Quantum energy of a crystal with the zincblende structure at T = 1/4

An infinite crystal has lattice vectors (0, 2, 2), (2, 0, 2) and (2, 2, 0), with A of mass 4 at (0, 0, 0) and B of mass 1 at (1, 1, 1). Each pair along a unit vector n has energy ½κ(n·(u − u′))² in its displacements, with κ = 4 at distance √3 and κ = 1 at distance 2√2. With ħ and Boltzmann's constant 1, bound W, the excess of the quantum over the classical mean energy per mode.

Bounds are rounded outwards (lower ones down, upper ones up), and the gaps between them come from the printed numbers.

W is the mean of g = T(y coth y − 1), y = 2√x, over the eigenvalues x = ω² of D, the matrix of force constants with each row divided by the mass of its site. As a sum of 2Tx/(x + ν²) over Matsubara frequencies ν, g(x) has derivatives of alternating sign. Since (a − b)² ≤ 2a² + 2b² for each spring, x is at most twice the highest ω² of one atom with the rest clamped, so x ≤ 56/3.

Site A has four springs of 4 to mass 1 and twelve springs of 1 to mass 4, so its own block of D has eigenvalues 7/3, 7/3, 7/3 and it adds to tr D² 3×(7/3)² + 4×4 + 12×1/16 = 397/12.
Site B has four springs of 4 to mass 4 and twelve springs of 1 to mass 1, so its own block of D has eigenvalues 28/3, 28/3, 28/3 and it adds to tr D² 3×(28/3)² + 4×4 + 12×1 = 868/3.

For k = 0, 1, …, the moments mₖ = ⟨xᵏ⟩ begin 1, 35/6, 3869/72, 963235/1728, then about 6037.23, 67136.1. The means of (56/3 − x)xᵏ begin 77/6, 3971/72, 770077/1728, then about 4368.09, 45558.8. These means, and the rules and series below, use the unrounded moments.

A Gauss, Radau or Lobatto rule replaces the spectrum by a few weighted nodes with the same moments up to order K, fixing none, one or both ends of x's range as nodes. The others are the roots of a polynomial that is orthogonal under the weight which vanishes at those ends. The rule integrates a Hermite interpolant of g, whose remainder has one sign, so rules with a node at 0 give lower bounds and the others upper bounds.
K = 1: Lobatto gives (11/16) g(0) + (5/16) g(56/3), so W ≥ 0.596.
   Gauss gives g(35/6), so W ≤ 0.958.
K = 2: Radau gives 0.3668 g(0) + 0.6332 g(3869/420), so W ≥ 0.802.
   Radau gives 0.8931 g(361/84) + (129/1207) g(56/3) ≈ 0.7029 + 0.2042, so W ≤ 0.908.
K = 3: Lobatto gives 0.3218 g(0) + 0.6448 g(8.080) + 0.03341 g(56/3) ≈ 0 + 0.755 + 0.064, so W ≥ 0.819.
   Gauss, from the roots of 6192x² − 76650x + 114391, gives 0.5400 g(1.736) + 0.46002 g(10.643) ≈ 0.2244 + 0.6354, so W ≤ 0.860.
K = 4: Radau, from the roots of x² − 14.4556x + 37.6047, gives 0.1866 g(0) + 0.4127 g(3.402) + 0.400711 g(11.0536) ≈ 0 + 0.2779 + 0.5659, so W ≥ 0.843.
   Radau, from the roots of x² − 11.758x + 15.804, gives 0.5117 g(1.548) + 0.4817 g(10.21) + 0.006591 g(56/3) ≈ 0.195 + 0.649 + 0.013, so W ≤ 0.857.

Gaps are relative to the last row's midpoint, W ≈ 0.852, and some odd K are skipped.
K | W ≥ | W ≤ | gap/W
5 | 0.8476 | 0.8538 | 0.73%
6 | 0.8515 | 0.8534 | 0.22%
7 | 0.85181 | 0.85260 | 0.093%
8 | 0.85219 | 0.85251 | 0.038%
10 | 0.852370 | 0.852415 | 0.0053%
12 | 0.8523851 | 0.8523947 | 0.0011%
These rules and 12 exact moments took 0.7 s. The Wigner–Kirkwood series begins with about 1.9444 − 4.7765 + 18.876 − 81.774 ≈ −65.73, with growing terms. Over a range of T, K = 8 gives:
T | W ≥ | W ≤
1 | 0.426009 | 0.426010
1/2 | 0.661902 | 0.661905
1/4 | 0.85219 | 0.85251
1/8 | 0.9677 | 0.9706
1/16 | 1.0273 | 1.0329

Taking diagonal elements on B alone, with moments 1, 28/3, 868/9, 27838/27, 915337/81, 123033553/972, …, bounds its kinetic energy per coordinate: 0.7460962 ≤ ⟨p²/2m⟩ ≤ 0.7460978, where classically it is 1/8.